The first gap of the optical superlattice −cos 2x + 2 cos 8x

An atom on the infinite line has H = −d²/dx² + V with V = −cos 2x + 2 cos 8x, of period π, in recoil units. Bound the gap between bands 1 and 2.

Bounds are rounded outwards (lower ones down, upper ones up). Percentages, and bounds on the gap for this V, come from the printed numbers.

V is even, so by Floquet theory gap n lies between the levels aₙ and bₙ that grow out of cos nx and sin nx. Here they are a₁ and b₁, of antiperiod π. Subdividing the period proves V ≥ v = −2.72, against −3 from the amplitudes alone.

a₁ is the lowest level among cos x, cos 3x, cos 5x, …, where
V cos x = −0.5 cos x − 0.5 cos 3x + cos 7x + cos 9x
V cos 3x = −0.5 cos x + 0.5 cos 5x + cos 11x
V cos 5x = 0.5 cos 3x − 0.5 cos 7x + cos 13x
Twice the mean of f(H − E)g, for f and g up to cos 5x, is the matrix

  [0.5 − E, −0.5, 0]
  [−0.5, 9 − E, 0.5]
  [0, 0.5, 25 − E]

At E = 0.471 its pivots in Gaussian elimination (exact in sign) are 0.0290, −0.0917 and 27.3. As one is negative, min–max gives a₁ < 0.471. On the omitted waves H − E ≥ q² + v − E, where q ≥ 7 is the wave number. So the Schur complement is at least the matrix minus Σ uuᵀ/(q² + v − E), with u each wave's column of couplings. For the lower bound take E = 0.436:

omitted | u | denominator
cos 7x | (1, 0, −0.5) | 49 − 2.72 − 0.436 = 45.844
cos 9x | (1, 0, 0) | 81 − 2.72 − 0.436 = 77.844
cos 11x | (0, 1, 0) | 121 − 2.72 − 0.436 = 117.844
cos 13x | (0, 0, 1) | 169 − 2.72 − 0.436 = 165.844

The entries that change are
(1, 1): 0.064 − 1/45.844 − 1/77.844 ≈ 0.0293407
(1, 3): 0 + 0.5/45.844 ≈ 0.0109066
(2, 2): 8.564 − 1/117.844 ≈ 8.5555142
(3, 3): 24.564 − 0.25/45.844 − 1/165.844 ≈ 24.5525170

The pivots become 0.0293, 0.0349 and 11.1. As none is negative, a₁ ≥ 0.436.

b₁ is the lowest level among sin x, sin 3x, sin 5x, …, where
V sin x = 0.5 sin x − 0.5 sin 3x − sin 7x + sin 9x
V sin 3x = −0.5 sin x − 1.5 sin 5x + sin 11x
V sin 5x = −1.5 sin 3x − 0.5 sin 7x + sin 13x
Up to sin 5x the matrix is

  [1.5 − E, −0.5, 0]
  [−0.5, 9 − E, −1.5]
  [0, −1.5, 25 − E]

At E = 1.467 its pivots are 0.0330, −0.0428 and 76.2. As one is negative, b₁ < 1.467. For the lower bound take E = 1.431:

omitted | u | denominator
sin 7x | (−1, 0, −0.5) | 49 − 2.72 − 1.431 = 44.849
sin 9x | (1, 0, 0) | 81 − 2.72 − 1.431 = 76.849
sin 11x | (0, 1, 0) | 121 − 2.72 − 1.431 = 116.849
sin 13x | (0, 0, 1) | 169 − 2.72 − 1.431 = 164.849

The entries that change are
(1, 1): 0.069 − 1/44.849 − 1/76.849 ≈ 0.0336904
(1, 3): 0 − 0.5/44.849 ≈ −0.0111485
(2, 2): 7.569 − 1/116.849 ≈ 7.5604419
(3, 3): 23.569 − 0.25/44.849 − 1/164.849 ≈ 23.5573596

The pivots become 0.0337, 0.140 and 3.73. As none is negative, b₁ ≥ 1.431.

So 0.96 ≤ b₁ − a₁ ≤ 1.031. With other numbers of waves in each sector:

waves | a₁ | b₁ | uncertainty/gap | time
1 | [0.422, 0.501] | [1.413, 1.501] | 17% | 3 ms
2 | [0.436, 0.471] | [1.431, 1.467] | 7.1% | 2 ms
3 | [0.436, 0.471] | [1.431, 1.467] | 7.1% | 2 ms
4 | [0.437, 0.451] | [1.432, 1.446] | 2.8% | 2 ms
5 | [0.437438, 0.437477] | [1.433067, 1.433117] | 0.0089% | 2 ms
6 | [0.4374395, 0.4374421] | [1.4330689, 1.4330716] | 0.00053% | 3 ms

The gap therefore lies in [0.9956268, 0.9956321].

A band's Wannier function is centred on x = 0 if its two edges have the same parity, and on π/2 otherwise (Kohn, Zak). Certified with up to 24 waves, and rounded outwards:

band | bottom | top | centre
1 | a₀ ≥ −0.16 | a₁ ≤ 0.44 | 0
2 | b₁ ≥ 1.43 | b₂ ≤ 3.94 | 0
3 | a₂ ≥ 4.06 | b₃ ≤ 8.89 | π/2

Changing one amplitude:

amplitude of cos 8x | a₁ − b₁
−2 | [−0.997, −0.996]
0 | [−0.997, −0.996]
1 | [−0.996, −0.995]
2 | [−0.996, −0.995]
4 | [−0.995, −0.994]
6 | [−0.995, −0.994]